Weighted clusters for the spin-1/2 XXZ model on the square-octagon lattice, J = (1, 1), Δ = 1.5

Spins 1/2 sit on the infinite square-octagon lattice (4.8²). Its 2D cell has four sites (A1 to A4), and A4(0,−1) is A4 shifted by (0,−1) cells. Each cell's six bonds form two symmetry classes:
class 1, J₁ = 1: A1–A2, A1–A3, A2–A4, A3–A4 (making squares)
class 2, J₂ = 1: A1–A4(0,−1), A2–A3(1,0) (making dimers)
H = Σ J (SˣᵢSˣⱼ + SʸᵢSʸⱼ + Δ SᶻᵢSᶻⱼ) counts each bond once, with Δ = 1.5 and ħ = 1. Bound the ground-state energy per site, e.

Bounds are rounded outwards (lower ones down, upper ones up). Unless stated otherwise, gaps and percentages come from the printed numbers.

Let t₁, t₂ be the means of ⟨SˣSˣ + SʸSʸ⟩ over each class and z₁, z₂ those of ⟨SᶻSᶻ⟩ over each class. Then e = t₁ + 0.5 t₂ + 1.5 z₁ + 0.75 z₂. One bond splits by its total Sᶻ, with levels −0.875, 0.125, 0.375. Term by term, e ≥ −(3/2) × 0.875 = −1.3125.

Any state bounds e from above. These repeat a unit along the given cell vectors, perhaps with commuting or disjoint gates on top, so that interval arithmetic can evaluate them on the infinite lattice.
optimized unit | repeated by | e ≤
eight unentangled spins | (1,1) (1,−1) | −0.5625 + 10⁻⁶
eight spins with 12 commuting gates exp(−iθSᶻSᶻ), one a bond, in local axes | (1,1) (1,−1) | −0.6713
one 16-site cluster | (2,0) (0,2) | −0.6658
one 16-site cluster joined by three 4-site gates | (2,0) (0,2) | −0.6833

For Anderson's cluster bound, spread one cell's total couplings, 4 for t₁, 2 for t₂, 6 for z₁ and 3 for z₂, over the matching terms in a cluster, to make an operator W. Averaged over its symmetry copies, ⟨W⟩ = 4e in the ground state, so e ≥ λ/4 for its lowest eigenvalue λ. The weights can be tuned, and other terms added with weights that cancel over equivalent places, since neither changes that average. These are six of 44 clusters tried with tuned weights, each the best trade-off of bound and simplicity in its size range, except III, picked as a weaker contrast:
I, A1 with its three neighbours and one further site: A1, A4(0,−1), A2, A3, A4
II, A1 with its three neighbours and three further sites: A1, A4(0,−1), A2, A3, A4, A2(−1,0), A3(1,0)
III, an octagon: A1, A2, A3(1,0), A1(1,0), A4(1,−1), A3(1,−1), A2(0,−1), A4(0,−1)
IV, A1 with its three neighbours and five further sites: A1, A4(0,−1), A2, A3, A4, A2(−1,0), A3(1,0), A2(0,−1), A3(0,−1)
V, a class-1 square with its four neighbours and four further sites: A1, A2, A4, A3, A2(−1,0), A3(1,0), A1(0,1), A4(0,−1), A1(−1,0), A4(−1,0), A1(1,0), A4(1,0)
VI, A1 with its three neighbours and ten further sites: A1, A4(0,−1), A2, A3, A4, A1(0,1), A2(−1,0), A3(1,0), A2(0,−1), A3(0,−1), A1(1,0), A1(−1,0), A4(1,0), A4(−1,0)

The table has certified lower bounds on e, with the number of free weights in brackets. The gap is from a row's best bound to the best trial state's energy, relative to that energy's magnitude, 0.6833.
cluster | sites | bonds by class | equal weights | tuned weights | added pair terms | added four-site terms | gap | seconds
I | 5 | 4+1 | −0.8105 | −0.7470 (2) | −0.7431 (4) | −0.7431 (6) | 8.8% | <0.1
II | 7 | 4+3 | −0.7316 | −0.7244 (4) | −0.7209 (12) | −0.7209 (89) | 5.5% | 0.3
III | 8 | 4+4 | −0.9108 | none free | none free | none free | 33% | 0.2
IV | 9 | 6+3 | −0.7333 | −0.7071 (6) | −0.6997 (18) | not run | 2.4% | 0.5
V | 12 | 8+4 | −0.7295 | −0.6979 (4) | −0.6926 (16) | not run | 1.4% | 2
VI | 14 | 10+4 | −0.7262 | −0.6953 (12) | −0.6910 (68) | not run | 1.1% | 39
On VI, tuned weights close 72% of the gap from −0.7262 and added pair terms 10%. The 7 sites of II beat the 8 of III by 0.1899.

Number the sites of V from 1 to 12. Each row's terms share its weight evenly.
for | terms | equal weight | mean in a ground state of that W | tuned weight
t₁ | 1–2, 1–4, 2–3, 3–4 | 2 | −0.160 | 3.02
t₁ | 5–9, 5–10, 6–11, 6–12 | 2 | −0.241 | 0.98
t₂ | 1–8, 3–7 | 1 | −0.262 | 0.95
t₂ | 2–6, 4–5 | 1 | −0.132 | 1.05
z₁ | 1–2, 1–4, 2–3, 3–4 | 3 | −0.179 | 5.68
z₁ | 5–9, 5–10, 6–11, 6–12 | 3 | −0.204 | 0.32
z₂ | 1–8, 3–7 | 1.5 | −0.217 | 0.29
z₂ | 2–6, 4–5 | 1.5 | −0.164 | 2.71
Equal weights let t₁ be −0.241 on 5–9 but −0.160 on the equivalent 1–2. Tuning gives these two terms the weights 0.25 and 0.76, and both means become −0.196 in a mixture of the tuned W's lowest states. For total Sᶻ = 0, 1, 2, 3, 4, W's lowest levels are −2.7917, −2.7908, −2.7912, −2.4870, −2.3339, and no other sector goes below the least of them. With these rounded weights, interval Cholesky factorization proves W ≥ −2.7918, so e ≥ −0.6980. The table's −0.6979 comes from a separate certificate, with the weights tuned to seven decimals.

That optimum still tells apart operators that the lattice makes equivalent. Added terms equalize the sets (a), (b) and (c) in turn, each the best of up to four tried, using five of the twelve further free weights.
set | added terms | mean just before its turn | weight
(a) | Sᶻ₅Sᶻ₆ | 0.138 | −0.3
(a) | Sᶻ₇Sᶻ₈ | 0.194 | 0.3
(b) | Sᶻ₁Sᶻ₃ | 0.157 | 0
(b) | Sᶻ₂Sᶻ₄ | 0.156 | −0.7
(b) | Sᶻ₉Sᶻ₁₀, Sᶻ₁₁Sᶻ₁₂ | 0.176 | 0.7
(c) | SˣSˣ + SʸSʸ on 1–3 | 0.075 | 0.2
(c) | SˣSˣ + SʸSʸ on 2–4 | 0.070 | −0.4
(c) | SˣSˣ + SʸSʸ on 9–10, 11–12 | 0.093 | 0.2
The eight earlier weights are now 2.9, 1.1, 0.6, 1.4, 4.3, 1.7, 0.9, 2.1. With this rounding, W ≥ −2.7748, so e ≥ −0.6937, a gain of 0.0043. With unrounded weights, the three steps bring 51%, 23% and 26% of the gain. The table's −0.6926 comes from a separate certificate, with all 16 free weights tuned to seven decimals.

The best lower bound is the table's entry for VI with added pair terms, whose certificate isn't printed. So −0.6910 ≤ e ≤ −0.6833, which is 0.1208 to 0.1285 below the unentangled state's −0.5625. Quantum Monte Carlo on 1024 sites at temperature 1/40 gives an uncertified −0.6843 ± 0.0001, 87% of the way from the lower bound to the upper.
uncertified mean | optimum of cluster VI | best trial state | difference × coefficient in e
t₁ | −0.1877 | −0.1622 | 0.0255
t₂ | −0.1624 | −0.1395 | 0.0115
z₁ | −0.1915 | −0.2037 | −0.0183
z₂ | −0.1797 | −0.1944 | −0.0110
The last column adds up to 0.0077, which is cluster VI's gap.

Retuning cluster V, without added terms, at other values of Δ gives these bounds, beside its uncertified means:
Δ | e ≥ | t₁ | t₂ | z₁ | z₂
0 | −0.4443 | −0.30 | −0.29 | −0.07 | −0.06
0.5 | −0.5014 | −0.30 | −0.27 | −0.09 | −0.08
1 | −0.5776 | −0.27 | −0.23 | −0.13 | −0.12
2 | −0.8487 | −0.14 | −0.13 | −0.22 | −0.21
2.5 | −1.0149 | −0.11 | −0.10 | −0.23 | −0.23
3.5 | −1.3668 | −0.07 | −0.07 | −0.24 | −0.24
Used as a trial state at another Δ, the original ground state has energy e + (z₁ + 0.5 z₂)(Δ − 1.5), which can't be below that row's bound. Since e ≤ −0.6833, Δ = 2 gives z₁ + 0.5 z₂ ≥ (−0.8487 + 0.6833)/0.5 ≥ −0.331 and Δ = 1 gives z₁ + 0.5 z₂ ≤ (−0.5776 + 0.6833)/(−0.5) ≤ −0.211.